Band bottom of a body-centred cubic array of quantum dots with space group Im3̄m

A particle in the infinite continuum has H = −∇²/(4π²) + V. The cell is spanned by perpendicular vectors of length 1, with the extra translation (1/2, 1/2, 1/2). With centres in fractional coordinates, V = −1 in balls of radius 0.19 centred at (0, 0, 1/2), (0, 1/2, 0) and (0, 1/2, 1/2); and V = 0 elsewhere. Bound its least energy E₀.

Bounds are rounded outwards (lower ones down, upper ones up), and each term in a sum's upper bound is rounded up. Percentage widths come from the printed numbers.

The balls fill f = 6×(4π/3)×0.19³ ≈ 0.172385 of the cell. So ⟨V⟩ ≈ −0.172385, its variance is σ² ≈ 0.1427, and −1 ≤ E₀ ≤ −0.1723. Wave vectors are listed in the reciprocal basis, so exp(2πi G·r) is periodic for integers G = (h, j, l) with h + j + l even, and |G|² = h² + j² + l². The ground state is periodic, and every wave but the constant has kinetic energy t = |G|² ≥ 2. Temple's bound is ⟨V⟩ − σ²/(2 − 1 − ⟨V⟩) ≥ −0.295. Capping all those t at 2 lowers H to 2 + V minus 2 times the projector on the constant. So E is a lower bound if 2 + V − E is positive, with harmonic mean at least 2. At E = −0.2713 that mean is 1/(0.172385/1.2713 + 0.827615/2.2713) ≈ 2.00009.

The Fourier coefficients are V(G) = V f F S, where F = 3(sin x − x cos x)/x³ at x = 2π|G| × radius, and S is the mean of exp(−2πi G·r) over the centres. Let w sum |V(G)|² over a set of equivalent G, so that by Parseval the w total σ². Off the constant, H ≥ t − 1, so by the Schur complement any E below 1 with Σ w/(t − 1 − E) ≤ ⟨V⟩ − E is a lower bound. Try E = −0.2136, with F and w calculated from unrounded values:

G | count | t | x | F | S | w | w/(t − 0.7864) ≤
(1, 1, 0) | 12 | 2 | 1.69 | 0.742 | −0.333 | 0.02184 | 0.01800
(2, 0, 0) | 6 | 4 | 2.39 | 0.535 | 1 | 0.05094 | 0.01586
(2, 1, 1) | 24 | 6 | 2.92 | 0.368 | −0.333 | 0.01076 | 0.00207
(2, 2, 0) | 12 | 8 | 3.38 | 0.238 | 1 | 0.02016 | 0.00280
(3, 1, 0) | 24 | 10 | 3.78 | 0.137 | −0.333 | 0.00148 | 0.00017
(2, 2, 2) | 8 | 12 | 4.14 | 0.060 | 1 | 0.000860 | 0.00008
(3, 2, 1) | 48 | 14 | 4.47 | 0.004 | −0.333 | 2.41×10⁻⁶ | 0.00001
(4, 0, 0) | 6 | 16 | 4.78 | −0.036 | 1 | 0.000228 | 0.00002

The remaining 0.0364, or 26% of σ², has t ≥ 18 and adds at most 0.00212. The total, 0.04113, is under ⟨V⟩ − E ≥ 0.04121, so E₀ ≥ −0.2136, which beats −0.2713.

In real space, cut out a ball of radius 0.25 around each dot, with a free (Neumann) wall, which can only lower the energy. These don't overlap, and H ≥ 0 between them. At E = −0.4594 the radial solution sin(qr)/r has q ≈ 4.6197, no node, and u′/u ≈ −1.4266 at r = 0.19. The outer solution, with decay rate 4.25868 and no slope at the wall, has the lower value −1.4271 there. Joined, they make a positive u with Hu ≥ Eu, so E₀ ≥ −0.4594, which is no better than −0.2136.

Now keep all waves below t = Λ, and write [g] for a function's matrix in them. Schur's bound subtracts ([V²] − [V]²)/(Λ − 1 − E) from [V]. Capping the kinetic energy at Λ replaces [V] by [1/(Λ + V − E)]⁻¹ − Λ + E, since a positive g is at least [1/g]⁻¹. Either way, E is a lower bound if t plus that matrix has no eigenvalue below E.

waves | Λ | Ritz (upper) | Schur | capped | width/(⟨V⟩ − E₀) | time
1 | 2 | −0.172 | −0.284 | −0.272 | 304% | 4 ms
13 | 4 | −0.183 | −0.226 | −0.222 | 119% | 5 ms
55 | 10 | −0.2040 | −0.2092 | −0.2090 | 15% | 10 ms
141 | 18 | −0.2044 | −0.2070 | −0.2069 | 7.6% | 37 ms
381 | 34 | −0.20512 | −0.20594 | −0.20593 | 2.5% | 0.3 s
959 | 62 | −0.20524 | −0.20560 | −0.20560 | 1.1% | 2.3 s

So −0.20560 ≤ E₀ ≤ −0.20524. The table's percentages take ⟨V⟩ − E₀ as 0.032855. From 141 waves on, the width falls about as Λ^−1.6. The Ritz state has kinetic energy 0.037, and 24% of its weight in the balls, which fill 17%.

Second-order perturbation theory has Σw/t ≈ 0.01092 + 0.01274 + 0.00179 + 0.00252 + 0.00015 + 0.00007 + 2×10⁻⁷ + 0.00001, plus at most 0.00203. Its energy, in [−0.2027, −0.2005], is provably too high.

At other strengths:

V scaled by | ⟨V⟩ | capped, one wave | E₀ from 381 waves
−1 | 0.1724 | 0.1196 | [0.14647, 0.14702]
0.25 | −0.0431 | −0.0480 | [−0.04500, −0.04495]
1 | −0.1724 | −0.2713 | [−0.20593, −0.20512]
4 | −0.6895 | −2.5425 | [−1.405, −1.385]